Onsager's bound for Cm

In atomic units and in the continuum, 96 electrons around a fixed charge 96 have H = Σ (pᵢ²/2 − 96/rᵢ) + Σ 1/rᵢⱼ, with 4560 pairs. Bound the lowest energy E.

Final and intermediate bounds are rounded outwards (lower ones down, upper ones up), with their coefficients rounded in the safe direction. Gaps and percentages come from the printed numbers.

1. Bare shells. The repulsion is positive and can be dropped. The levels −4608/n², with 2n² places each, fill as 2, 8, 18, 32, 36, so E ≥ −4608·(2 + 8/4 + 18/9 + 32/16 + 36/25) ≥ −43500.

2. Screened shells. Let v = δ/(e^(δr) − 1). Lowering the centrifugal 1/r² to v² + δv makes −96v solvable (Eckart), with levels −(96/n − nδ/2)²/2 for all ℓ < n. Once n²δ ≥ 192 a level counts as 0, which is higher. Their filled sum is at least
S = −(96 − δ/2)² − 4(48 − δ)² − 9(32 − 3δ/2)² − 16(24 − 2δ)² = −36864 + 2880δ − 177δ²/2, if δ ≥ 7.68, which unbinds n = 5 and leaves 36 of the 96 at zero energy.
A cloud with potential Q(1/r − v) turns p²/2 − 96/r into Q/96 of the screened operator plus 1 − Q/96 of the bare one, and each is filled separately.

3. One kernel for everything. The kernel w = 1/r − v has a positive Fourier transform (Mathieu's inequality), and w(0) = δ/2. So the w-energy of 96 unit charges and a central −Q, self-energies included, isn't negative: Σ 1/rᵢⱼ ≥ QΣ w(rᵢ) − (96 + Q²)δ/4. Here and below, the rows show the best Q from a scan of integers, and a few others.
Q = 48: E ≥ (1/2)S − (1/2)·43500 − (96/4 + 2304/4)δ ≥ −40190 + 840δ − 44.25δ², at least −36210 for δ = 9.5.
Q = 64: E ≥ (2/3)S − (1/3)·43500 − (96/4 + 4096/4)δ ≥ −39080 + 872δ − 59δ², at least −35870 for δ = 7.7.
Q = 96: E ≥ S − (96/4 + 9216/4)δ ≥ −36870 + 552δ − 88.5δ², at least −37870 for δ = 7.7.

4. Onsager's inequality. The kernel (1 − e^(−μr))/r < 1/r is positive definite, and completing its square about a potential u(r)/r with u(0) = 0 gives Σ 1/rᵢⱼ ≥ Σ u(rᵢ)/rᵢ − ½∫(u′² + u″²/μ²)dr − 48μ. For u = Q(1 − rv) the integral term is Q²(δ + δ³/(5μ²))(15 − π²)/36, and (15 − π²)/36 < 1/7. The best μ/δ is near (Q²/840)^(1/3).
Q = 48, μ = 1.4δ: E ≥ (1/2)S − (1/2)·43500 − (2304/7 + 2304/(35·1.4²) + 96·1.4/2)δ ≥ −40190 + 1010δ − 44.25δ², at least −34440 for δ = 11.
Q = 72, μ = 1.8δ: E ≥ (3/4)S − (1/4)·43500 − (5184/7 + 5184/(35·1.8²) + 96·1.8/2)δ ≥ −38530 + 1287δ − 66.38δ², at least −32300 for δ = 9.7.
Q = 96, μ = 2.2δ: E ≥ S − (9216/7 + 9216/(35·2.2²) + 96·2.2/2)δ ≥ −36870 + 1403δ − 88.5δ², at least −31310 for δ = 7.9.

5. A trial state. For this bound, take the filling 1s² 2p⁶ 2s² 3d¹⁰ 3s² 3p⁶ 4f¹⁴ 4s² 4p⁶ 4d¹⁰ 5g¹⁸ 5s² 5p⁶ 5d¹⁰, which needn't be the atom's own. Average over determinants and drop exchange. By Newton's theorem each pair repels by at most ⟨1/r⟩ of its later member, so each subshell sees a point charge Z* and can be hydrogenic. Within a nodeless one there is a further factor 1 − C(4n, 2n)/16ⁿ, at most 5/8 for 1s, 0.73 for 2p, 0.78 for 3d, 0.81 for 4f and 0.83 for 5g. Some combination of hydrogenic 3d, 4d and 5d is orthogonal to the 3d and 4d already chosen, and serves as 5d with energy at most −Z*²/50; likewise for 2s, 3s, 3p, 4s, 4p, 4d, 5s and 5p.
1s²: Z* = 96 − 5/16 = 95.6875, energy −2·95.6875²/2 ≤ −9156
2p⁶: Z* = 96 − 2 − 2.5·0.73 = 92.175, energy −6·92.175²/8 ≤ −6372
2s²: Z* = 96 − 8 − 0.5 = 87.5, energy −2·87.5²/8 ≤ −1914
3d¹⁰: Z* = 96 − 10 − 4.5·0.78 = 82.49, energy −10·82.49²/18 ≤ −3780
3s²: Z* = 96 − 20 − 0.5 = 75.5, energy −2·75.5²/18 ≤ −633
3p⁶: Z* = 96 − 22 − 2.5 = 71.5, energy −6·71.5²/18 ≤ −1704
4f¹⁴: Z* = 96 − 28 − 6.5·0.81 = 62.735, energy −14·62.735²/32 ≤ −1721
4s²: Z* = 96 − 42 − 0.5 = 53.5, energy −2·53.5²/32 ≤ −178
4p⁶: Z* = 96 − 44 − 2.5 = 49.5, energy −6·49.5²/32 ≤ −459
4d¹⁰: Z* = 96 − 50 − 4.5 = 41.5, energy −10·41.5²/32 ≤ −538
5g¹⁸: Z* = 96 − 60 − 8.5·0.83 = 28.945, energy −18·28.945²/50 ≤ −301
5s²: Z* = 96 − 78 − 0.5 = 17.5, energy −2·17.5²/50 ≤ −12
5p⁶: Z* = 96 − 80 − 2.5 = 13.5, energy −6·13.5²/50 ≤ −21
5d¹⁰: Z* = 96 − 86 − 4.5 = 5.5, energy −10·5.5²/50 ≤ −6.0
The sum is −26795, and rounding up, E ≤ −26790.

Result: −31310 ≤ E ≤ −26790. Relative to the trial state's total binding, 26790, the gaps are 62.4% (no repulsion), 33.9% (Onsager, one kernel) and 16.9% (Onsager). Screening with Q = 96 closes 73.0% of the first gap.

Uncertified slack: at Q = 96 and δ = 7.9 the true one-particle levels are 1s² −4237, 2s² −804, 2p⁶ −799, 3s² −203, 3p⁶ −198, 3d¹⁰ −188, 4s² −34, 4p⁶ −30, 4d¹⁰ −21, 4f¹⁴ −7.8, with 36 left near zero. They sum to about −18917, against S ≈ −19635, so step 2 loses 718. A numerical mean field with exchange gives −28393, which is 1603 below the trial bound. That leaves 2199 of the gap 4520 to Onsager's step and that estimate's own error.